Where are the electrons of Xe³⁸⁺?

Xe³⁸⁺ (sulfur-like xenon) has 16 electrons and a fixed nucleus, with H = Σᵢ(−½∇ᵢ² − 54/rᵢ) + W (continuum, nonrelativistic, atomic units), where W sums 1/rᵢⱼ over 120 pairs. Let n count the electrons within R of the nucleus. Bound ⟨n⟩ in an exact ground state, of energy E, for R = 0.039, 0.17 and 0.37 bohr.

Bounds are rounded outwards (lower ones down, upper ones up). The gap and percentages come from the printed numbers.

The Hartree–Fock determinant [Ne] 3s² 3p⁴ ³P gives E ≤ −6023.6. So for any number t, a lower bound L on H + tn gives, in the ground state, t⟨n⟩ ≥ L − E ≥ L + 6023.6. Smearing the 16 electrons to Gaussians of width s lowers their repulsion, and their difference from a screening charge (charges q shaped like exp(−r²/a²)) has a positive Coulomb energy. Dropping that square gives Onsager's inequality W ≥ Σᵢu(rᵢ) − D, with u(r) = maxₛ[Σq erf(r/√(a² + s²))/r − 1/(√(2π)s)] and D = ΣΣqq′/√(π(a² + a′²)). That leaves independent electrons, whose lowest levels we add up. At t = 0, (q, a) = (1.8, 0.028), (6.6, 0.084), (7.4, 0.24) gives D ≤ 774.41 (the unrounded sum of self-energies near 46.2, 207, 91.0 and cross terms near 151, 62.2, 217). At a few radii, with one term for each Gaussian and the smeared electron's self-energy last, adding the terms as rounded:

r | best s | u(r) | screened charge 54 − ru
0.02 | 0.020 | 53 + 85 + 35 − 20 = 153 | 50.9
0.05 | 0.030 | 32.9 + 75.5 + 34.0 − 13.3 = 129.1 | 47.5
0.1 | 0.047 | 17.8 + 56.6 + 32.3 − 8.5 = 98.2 | 44.2
0.2 | 0.089 | 9.0 + 32.3 + 27.0 − 4.5 = 63.8 | 41.2
0.5 | 0.23 | 3.59 + 13.15 + 14.31 − 1.73 = 29.32 | 39.3

Lower bounds on the filled levels of −½∇² − 54/r + u are 1s² −1312.08, 2s² −269.36, 2p⁶ −260.61, 3s² −105.19, 3p⁴ −101.83, so E ≥ −5344.24 − 774.41 ≥ −6118.7. That gap, 95.1 or 1.6% of the upper bound's size, gets divided by t, so t can't be small, while a large t distorts the atom.

The term tn is a barrier of radius R for t > 0, which bounds the count from below, and a well for t < 0, which bounds it from above. The screening is refitted each time. The table has the best t tried from a round series, and, if that gives information, a smaller and a larger one.

R | t | L | count
0.039 | 200 | −5723.4 | ≥ 1.5
0.039 | 500 | −5179.8 | ≥ 1.6
0.039 | 1000 | −4445.4 | ≥ 1.5
0.039 | −200 | −6543.2 | ≤ 2.6
0.039 | −500 | −7245.0 | ≤ 2.5
0.039 | −1000 | −8673.2 | ≤ 2.7
0.17 | 70 | −5438.8 | ≥ 8.3
0.17 | 150 | −4722.4 | ≥ 8.6
0.17 | 300 | −3966.6 | ≥ 6.8
0.17 | −30 | −6420.8 | ≤ 13.3
0.17 | −70 | −6885.6 | ≤ 12.4
0.17 | −150 | −7934.0 | ≤ 12.8
0.37 | 20 | −5823.7 | ≥ 9.9
0.37 | 50 | −5414.0 | ≥ 12.1
0.37 | 100 | −4842.1 | ≥ 11.8
0.37 | −700 | −17231.5 | ≤ 16.1 (no information)

For the barrier of height 500 and radius 0.039, (q, a) = (1.7, 0.031), (6.9, 0.091), (7.4, 0.26) gives D ≤ 730.99 and, per electron, the lower bounds 1s² −954.43, 2p⁶ −244.37, 2s² −243.68, 3s² −98.95, 3p⁴ −97.10, so H + tn ≥ −4448.74 − 730.99 ≥ −5179.8. Hence ⟨n⟩ ≥ (−5179.8 + 6023.6)/500 ≥ 1.6.

For the well of depth 500 and radius 0.039, (q, a) = (2.3, 0.028), (6.2, 0.076), (7.4, 0.22) gives D ≤ 884.14 and, per electron, the lower bounds 1s² −1703.61, 2p⁶ −289.04, 2s² −283.97, 3p⁶ −108.57, so H + tn ≥ −6360.82 − 884.14 ≥ −7245.0. Hence ⟨n⟩ ≤ (−7245.0 + 6023.6)/(−500) ≤ 2.5.

Taking the best rows, and that the count lies between 0 and 16:

R | subshells with ⟨r⟩ < R | determinant's count | certified count | enclosed charge 54 − ⟨n⟩
0.039 | 1s | 2.0 | 1.6 to 2.5 | 51.5 to 52.4
0.17 | 1s 2s 2p | 9.9 | 8.6 to 12.4 | 41.6 to 45.4
0.37 | 1s 2s 2p 3s 3p | 14.9 | 12.1 to 16.0 | 38.0 to 41.9

The intervals span 45%, 38% and 26% of the determinant's counts. On average at most 3.9 electrons lie beyond 0.37 bohr.